Thermal magnetization of the spin-½ Ising ferromagnet in a tilted field on the chain at T = 4

The infinite chain has a site at each integer. Bonds join sites that differ by 1. Each site has Pauli matrices X, Y, Z, and H is the sum of −ZᵢZⱼ over bonds and −Xᵢ − Zᵢ over sites. Bound ⟨Z₁⟩, where spin 1 is on the site at 0, in any equilibrium state at temperature T = 4 that has all of H's symmetries.

Bounds are rounded outwards (lower ones down, upper ones up), unless marked "about". Gaps come from the printed numbers.

In equilibrium no local operator a can lower the free energy, which gives the energy–entropy balance ⟨a†[H,a]⟩/T ≥ ⟨a†a⟩ ln(⟨a†a⟩/⟨aa†⟩). The right side is convex, and so at least its tangent (1 + t)⟨a†a⟩ − c⟨aa†⟩ whenever c ≥ eᵗ.

Let spins 2, 3 and 4 be those at positions 1, −1 and 2. Then [H, X₁] = −2iY₁Z₂ − 2iY₁Z₃ − 2iY₁ and [H, Z₁] = 2iY₁, and so on. Symmetry, with complex conjugation, reduces the averages needed below to m₁ = ⟨Z₁⟩, m₂ = ⟨X₁⟩, m₃ = ⟨X₁Z₂⟩, m₄ = ⟨Z₁Z₂⟩, m₅ = ⟨Z₁Z₂Z₃⟩ and m₆ = ⟨Z₂Z₃⟩. Each inequality is scaled to whole numbers.

For a lower bound:
a = X₂ + iY₂ + Z₂ − iZ₁Y₂ has ⟨a†a⟩ = 4 − 4m₁ + 2m₂ − 2m₃ + 2m₄, ⟨aa†⟩ = 4 − 2m₂ + 2m₃ − 2m₄ and ⟨a†[H,a]⟩ = 4 − 8m₁ + 6m₂ − 8m₃ + 8m₄ − 4m₅ + 4m₆, and with t = 1/4, c = 9/7 gives 16 + 42m₁ − 50m₂ + 43m₃ − 43m₄ − 14m₅ + 14m₆ ≥ 0.
a = X₂ + iY₂ − Z₁X₂ − iZ₁Y₂ has ⟨a†a⟩ = 4 − 8m₁ + 4m₄, ⟨aa†⟩ = 4 − 4m₄ and ⟨a†[H,a]⟩ = −8m₁ + 8m₂ − 8m₃ + 8m₄ − 8m₅ + 8m₆, and with t = 1/4, c = 9/7 gives 1 + 56m₁ + 14m₂ − 14m₃ − 57m₄ − 14m₅ + 14m₆ ≥ 0.
a = X₂ + iY₂ + Z₁X₂ + iZ₁Y₂ has ⟨a†a⟩ = 4 − 4m₄, ⟨aa†⟩ = 4 + 8m₁ + 4m₄ and ⟨a†[H,a]⟩ = −16 − 8m₁ + 8m₂ + 24m₄ + 8m₅ − 8m₆, and with t = −1, c = 3/8 gives −5 + 2m₁ + 4m₂ + 15m₄ + 4m₅ − 4m₆ ≥ 0.
Stationarity, ⟨[H, Y₂]⟩ = 0, gives m₁ − m₂ − 2m₃ = 0.
Added with weights 3, 5, 28, 30, these make −87 + 492m₁ + 2m₂ − m₃ + 6m₄ ≥ 0. As no m exceeds 1 in size, m₁ ≥ 13/82, about 0.159.

For an upper bound:
a = X₂ − iY₂ − Z₁X₂ + iZ₁Y₂ has ⟨a†a⟩ = 4 − 4m₄, ⟨aa†⟩ = 4 − 8m₁ + 4m₄ and ⟨a†[H,a]⟩ = 8m₁ + 8m₂ + 8m₄ − 8m₅ − 8m₆, and with t = 1/4, c = 9/7 gives 1 − 58m₁ + 14m₂ + 85m₄ − 14m₅ − 14m₆ ≥ 0.
a = X₂ − iY₂ − Z₂ has ⟨a†a⟩ = 3 + 2m₁ + 2m₂, ⟨aa†⟩ = 3 − 2m₁ − 2m₂ and ⟨a†[H,a]⟩ = 8 + 14m₁ + 6m₂ + 4m₃ + 8m₄, and with t = 1, c = 11/4 gives 17 − 24m₁ − 32m₂ + 4m₃ + 8m₄ ≥ 0.
a = X₂ − iY₂ + Z₁X₂ − iZ₁Y₂ has ⟨a†a⟩ = 4 + 8m₁ + 4m₄, ⟨aa†⟩ = 4 − 4m₄ and ⟨a†[H,a]⟩ = 16 + 40m₁ + 8m₂ + 8m₃ + 24m₄ + 8m₅ + 8m₆, and with t = 3/2, c = 9/2 gives 6 − 5m₁ + m₂ + m₃ − 11m₄ + m₅ + m₆ ≥ 0.
a = X₁X₂ − iX₁Y₂ − iY₁X₂ − Y₁Y₂ has ⟨a†a⟩ = 4 + 8m₁ + 4m₄, ⟨aa†⟩ = 4 − 8m₁ + 4m₄ and ⟨a†[H,a]⟩ = 16 + 48m₁ + 8m₂ + 8m₃ + 32m₄ + 16m₅ + 16m₆, and with t = 2, c = 15/2 gives 11 − 36m₁ + m₂ + m₃ + 13m₄ + 2m₅ + 2m₆ ≥ 0.
Stationarity, ⟨[H, Y₂]⟩ = 0, gives m₁ − m₂ − 2m₃ = 0.
Added with weights 5, 3, 51, 9, 36, these make 461 − 905m₁ − 2m₂ + 5m₄ − m₅ − m₆ ≥ 0. As no m exceeds 1 in size, m₁ ≤ 94/181, about 0.519.

Imposing this for every a on k connected sites, at 12 equally spaced t up to ±1.1, with stationarity and positive density matrices on k + 1 sites, is a semidefinite program. Gaps are relative to a 14-site cluster's uncertified 0.37.
k | shapes of k sites | unknown averages | m₁ ≥ | m₁ ≤ | gap | time
1 | 1 | 6 | −0.225 | 0.660 | 239% | 0.06 s
2 | 1 | 20 | 0.267 | 0.450 | 49% | 0.1 s
3 | 1 | 63 | 0.337 | 0.410 | 20% | 2 s

At k = 3, the range is [−0.541, 0.943] without the balance inequalities, [0.325, 0.943] with only the negative t, [0.208, 0.411] with only the positive t, and [0.326, 0.438] with four t up to ±0.9. Leaving out stationarity gives [0.326, 0.421]. At other temperatures, with the t spaced to suit, it is [0.068, 0.073] at T = 16, [0.149, 0.167] at T = 8, [0.684, 0.827] at T = 2 and [0.923, 0.936] at T = 1.